Weighted clusters for the transverse-field Ising antiferromagnet on the triakis triangular lattice, J = (1, 0.6), h = 0.5

Spins 1/2 with Pauli matrices X, Y, Z sit on the infinite triakis triangular lattice (the dual of the tiling 3.12²). Its 2D cell has three sites (A, B1, B2), and A(1,0) is A shifted by (1,0) cells. Each cell's nine bonds form two symmetry classes:
class 1, J₁ = 1: A–A(1,0), A–A(0,1), A–A(1,−1) (making a connected net)
class 2, J₂ = 0.6: A–B1, A–B1(1,0), A–B1(0,1), A–B2, A–B2(−1,0), A–B2(0,−1) (making a connected net)
H = Σ J ZᵢZⱼ − h Σ Xᵢ counts each bond once, with h = 0.5. Bound the ground-state energy per site, e.

Bounds are rounded outwards (lower ones down, upper ones up). Unless stated otherwise, gaps and percentages come from the printed numbers.

Let z₁, z₂ be the means of ⟨ZZ⟩ over each class and x(A), x(B) those of ⟨X⟩ over each letter's sites. Then e = z₁ + 1.2 z₂ − (1/6)x(A) − (1/3)x(B). A site's X term anticommutes with its half of its bonds, of norm 4.8 at an A site and 0.9 at a B site. Their squares add, so e ≥ −(1/3)√(0.5² + 4.8²) − (2/3)√(0.5² + 0.9²) ≥ −2.2951.

Any state bounds e from above. These repeat a unit along the given cell vectors, perhaps with commuting or disjoint gates on top, so that interval arithmetic can evaluate them on the infinite lattice.
optimized unit | repeated by | e ≤
nine unentangled spins | (1,1) (1,−2) | −0.8683
six spins with 18 commuting gates exp(−iθSᶻSᶻ), one a bond, in local axes | (1,0) (1,−2) | −0.8698
one 16-site and two 1-site clusters | (3,−3) (1,1) | −0.8696
one 15-site cluster joined by two 4-site gates | (2,−3) (1,1) | −0.8722

For Anderson's cluster bound, spread one cell's total couplings, 3 for z₁, 3.6 for z₂, −0.5 for x(A) and −1 for x(B), over the matching terms in a cluster, to make an operator W. Averaged over its symmetry copies, ⟨W⟩ = 3e in the ground state, so e ≥ λ/3 for its lowest eigenvalue λ. The weights can be tuned, and other terms added with weights that cancel over equivalent places, since neither changes that average. These are six of 50 clusters tried with tuned weights, each the best trade-off of bound and simplicity in its size range, except IV, picked as a weaker contrast:
I, B1 with its three neighbours and one further site: B1, A, A(−1,0), A(0,−1), A(−1,−1)
II, a class-1 bond with four of its 18 neighbours: A, A(1,0), B2, B1(1,0), A(0,1), A(1,−1)
III, B1 with its three neighbours and five further sites: B1, A, A(−1,0), A(0,−1), A(−1,−1), B2(−1,0), B2(0,−1), A(1,−1), A(−1,1)
IV, a class-1 triangle with six of its 22 neighbours: A, A(1,0), A(0,1), B1(1,0), B1(0,1), B1(1,1), B1, B1(2,0), B1(0,2)
V, B1 with its three neighbours and six further sites: B1, A, A(−1,0), A(0,−1), B2(−1,0), B2(0,−1), B2(−1,−1), A(1,−1), A(−1,1), A(−1,−1)
VI, A with its twelve neighbours: A, A(1,0), A(−1,0), A(0,1), A(0,−1), A(1,−1), A(−1,1), B1, B2, B1(1,0), B1(0,1), B2(−1,0), B2(0,−1)

The table has certified lower bounds on e, with the number of free weights in brackets. The gap is from a row's best bound to the best trial state's energy, relative to that energy's magnitude, 0.8722.
cluster | sites | bonds by class | equal weights | tuned weights | added pair terms | added three-site terms | gap | seconds
I | 5 | 5+3 | −1.1474 | −0.9362 (5) | −0.9212 (11) | −0.9169 (27) | 5.1% | 0.1
II | 6 | 5+6 | −1.1328 | −0.9217 (3) | −0.9067 (7) | −0.9056 (16) | 3.8% | 0.3
III | 9 | 9+9 | −1.1103 | −0.9047 (12) | −0.8978 (43) | not run | 2.9% | 1
IV | 9 | 3+9 | −1.1921 | −1.0520 (2) | −1.0327 (7) | −1.0242 (16) | 17% | 0.5
V | 10 | 9+12 | −1.0497 | −0.8988 (5) | −0.8958 (14) | −0.8946 (56) | 2.6% | 5
VI | 13 | 12+18 | −1.0352 | −0.8940 (3) | −0.8831 (7) | not run | 1.2% | 6
On VI, tuned weights close 87% of the gap from −1.0352 and added pair terms 6.7%. The 6 sites of II beat the 9 of IV by 0.1186.

Number the sites of V from 1 to 10. Each row's terms share its weight evenly.
for | terms | equal weight | mean in a ground state of that W | tuned weight
z₁ | 2–3, 2–4, 3–4 | 1 | 0.971 | 1.7
z₁ | 2–8, 2–9, 3–9, 3–10, 4–8, 4–10 | 2 | −0.964 | 1.3
z₂ | 1–2, 1–3, 1–4 | 0.9 | −0.948 | 1.4
z₂ | 2–5, 2–6, 3–5, 3–7, 4–6, 4–7 | 1.8 | −0.754 | 1.5
z₂ | 5–9, 6–8, 7–10 | 0.9 | 0.735 | 0.7
x(A) | 2, 3, 4 | −0.25 | 0.144 | −0.5
x(A) | 8, 9, 10 | −0.25 | 0.209 | 0
x(B) | 1 | −0.25 | 0.274 | −0.4
x(B) | 5, 6, 7 | −0.75 | 0.648 | −0.6
Equal weights let z₂ be −0.948 on 1–2 but 0.735 on the equivalent 5–9. Tuning gives these two terms the weights 0.47 and 0.23, and both means become −0.228 in a mixture of the tuned W's lowest states. With these rounded weights, interval Cholesky factorization proves W ≥ −2.6970, so e ≥ −0.8990. The table's −0.8988 comes from a separate certificate, with the weights tuned to seven decimals.

That optimum still tells apart operators that the lattice makes equivalent. Added terms equalize the sets (a) and (b) in turn, each the best of up to four tried, using three of the nine further free weights.
set | added terms | mean just before its turn | weight
(a) | Y₁Y₂, Y₁Y₃, Y₁Y₄ | 0.211 | −0.038
(a) | Y₂Y₅, Y₂Y₆, Y₃Y₅, Y₃Y₇, Y₄Y₆, Y₄Y₇ | 0.200 | −0.072
(a) | Y₆Y₈, Y₅Y₉, Y₇Y₁₀ | 0.317 | 0.11
(b) | Y₂Y₃, Y₃Y₄, Y₂Y₄ | 0.188 | 0.101
(b) | Y₂Y₈, Y₃Y₉, Y₄Y₈, Y₂Y₉, Y₃Y₁₀, Y₄Y₁₀ | 0.127 | −0.101
The nine earlier weights are now 1.754, 1.246, 0.949, 1.783, 0.868, −0.428, −0.072, −0.236, −0.764. With this rounding, W ≥ −2.6882, so e ≥ −0.8961, a gain of 0.0029. With unrounded weights, the two steps bring 62% and 38% of the gain. The table's −0.8958 comes from a separate certificate, with all 14 free weights tuned to seven decimals.

The best lower bound is the table's entry for VI with added pair terms, whose certificate isn't printed. So −0.8831 ≤ e ≤ −0.8722, which is 0.0039 to 0.0148 below the unentangled state's −0.8683.
uncertified mean | optimum of cluster VI | best trial state | difference × coefficient in e
z₁ | −0.3158 | −0.3215 | −0.0057
z₂ | −0.2224 | −0.2416 | −0.0230
x(A) | 0.3165 | 0.2072 | 0.0182
x(B) | 0.7428 | 0.6791 | 0.0212
The last column adds up to 0.0107, which differs from cluster VI's gap of 0.0109 owing to rounding.

Retuning cluster V, without added terms, at other values of h gives these bounds, beside its uncertified means:
h | e ≥ | z₁ | z₂ | x(A) | x(B)
0.1 | −0.7396 | −0.33 | −0.33 | 0.04 | 0.17
0.3 | −0.7924 | −0.33 | −0.29 | 0.20 | 0.51
0.7 | −1.0402 | −0.28 | −0.19 | 0.57 | 0.86
0.9 | −1.1997 | −0.26 | −0.16 | 0.67 | 0.91
1.3 | −1.5453 | −0.22 | −0.13 | 0.79 | 0.95
Used as a trial state at another h, the original ground state has energy e + (−(1/3)x(A) − (2/3)x(B))(h − 0.5), which can't be below that row's bound. Since e ≤ −0.8722, h = 0.9 gives (1/3)x(A) + (2/3)x(B) ≤ (−1.1997 + 0.8722)/(−0.4) ≤ 0.819 and h = 0.3 gives (1/3)x(A) + (2/3)x(B) ≥ (−0.7924 + 0.8722)/0.2 ≥ 0.399.